The mixture A₂₀B₅ in a three-dimensional trap, with Gaussian forces

20 bosons A of mass 4 and five bosons B of mass 1 move in ℝ³, each with p²/2m + ½mx² (ħ = ω = 1). A pair at distance r has V = 0.1 exp(−r²) for AA, V = 0.4 exp(−r²) for AB and V = 0.2 exp(−r²) for BB. E is the ground-state energy.

Bounds, including those on the pairs' levels, are rounded outwards (lower ones down, upper ones up). The gap and its percentage come from the printed numbers.

The total mass is 80 + 5 = 85. Post's identity makes H − 3/2 a sum of pair terms ½wp² + ½kr² + V, with k = mm′/85 and w = (m + m′)²/(85mm′). Bazley's projection certifies their levels.
pair | number | k | w | √(wk) | first order | level ≥
AA | 190 | 16/85 | 4/85 | 0.09412 | 0.1412 + 0.0544 | 0.1926
AB | 100 | 4/85 | 5/68 | 0.05882 | 0.0882 + 0.1185 | 0.1555
BB | 10 | 1/85 | 4/85 | 0.02353 | 0.0353 + 0.0385 | 0.0552
So E ≥ 1.5 + 190 × 0.1926 + 100 × 0.1555 + 10 × 0.0552 = 54.1960.

The internal kinetic energy of A₂₀ and B₅ can be reshared, since any normalized mix of pᵢ − P/N, pⱼ − P′/N′ and two species' relative momentum is conjugate to r, with P and P′ their total momenta. A share s from N bosons of total mass M gives like pairs w = 4s/M, and n unlike pairs √w = Σ√(s(N − 1)²/Mn) + √((M + M′)²/85MM′n). A gives 0.955 (was 16/17) to AA and 0.045 (was 1/17) to AB; B gives 0.931 (was 16/17) to AB and 0.069 (was 1/17) to BB (0.33 s to optimize).
pair | w, rounded down | √(wk) | first order | level ≥
AA | 0.955 × 1/20 ≥ 0.047750 | 0.09481 | 0.1422 + 0.0542 | 0.1934
AB | [√(0.045 × 361/8000) + √(0.931 × 4/125) + √(17/8000)]² ≥ 0.069571 | 0.05722 | 0.0858 + 0.1213 | 0.1538
BB | 0.069 × 4/5 ≥ 0.055200 | 0.02548 | 0.0382 + 0.0355 | 0.0575
Now E ≥ 1.5 + 190 × 0.1934 + 100 × 0.1538 + 10 × 0.0575 = 54.2010.

From above take exp(−½Σar²), with a = 0.156 for AA, 0.0219 for AB and 0.0083 for BB. A pair has ⟨r²⟩ = (3/2)R and ⟨exp(−r²)⟩ = (1 + R)^(−3/2), where R is its resistance in a network of conductances a. Modes within A have stiffness 20 × 0.156 + 5 × 0.0219 = 3.2295 and within B have stiffness 20 × 0.0219 + 5 × 0.0083 = 0.4795. Energies are rounded up.
pair | R | (3/4)a(1/m + 1/m′) | (3/4)kR | ⟨V⟩ | all such pairs
AA | 2/3.2295 ≈ 0.61929 | 0.05850 | 0.08743 | 0.04854 | 36.94930
AB | (19/20)/3.2295 + (4/5)/0.4795 + 1/2.190 ≈ 2.4192 | 0.02054 | 0.08539 | 0.06327 | 16.92000
BB | 2/0.4795 ≈ 4.171 | 0.01245 | 0.03681 | 0.01701 | 0.66270
With the centre of mass, E ≤ 56.0320.

So 54.2010 ≤ E ≤ 56.0320. The gap 1.8310 is 12% of the trial state's Σ|⟨V⟩| = 15.7, and resharing gained little. Gaussians of the unrounded widths overshoot the reshared levels by totals of 0.0757 for AA, 1.6428 for AB and 0.0625 for BB, leaving 0.0500 for the trial state's extra kinetic energy and rounding.

Changing only AB gives:
V for AB | A's share to AB | Post | reshared | upper
−0.4 exp(−r²) | 0.349 | 29.376 | 31.992 | 32.935
0.2 exp(−r²) | 0.044 | 51.856 | 51.862 | 52.471
0.8 exp(−r²) | 0.055 | 56.626 | 56.630 | 61.350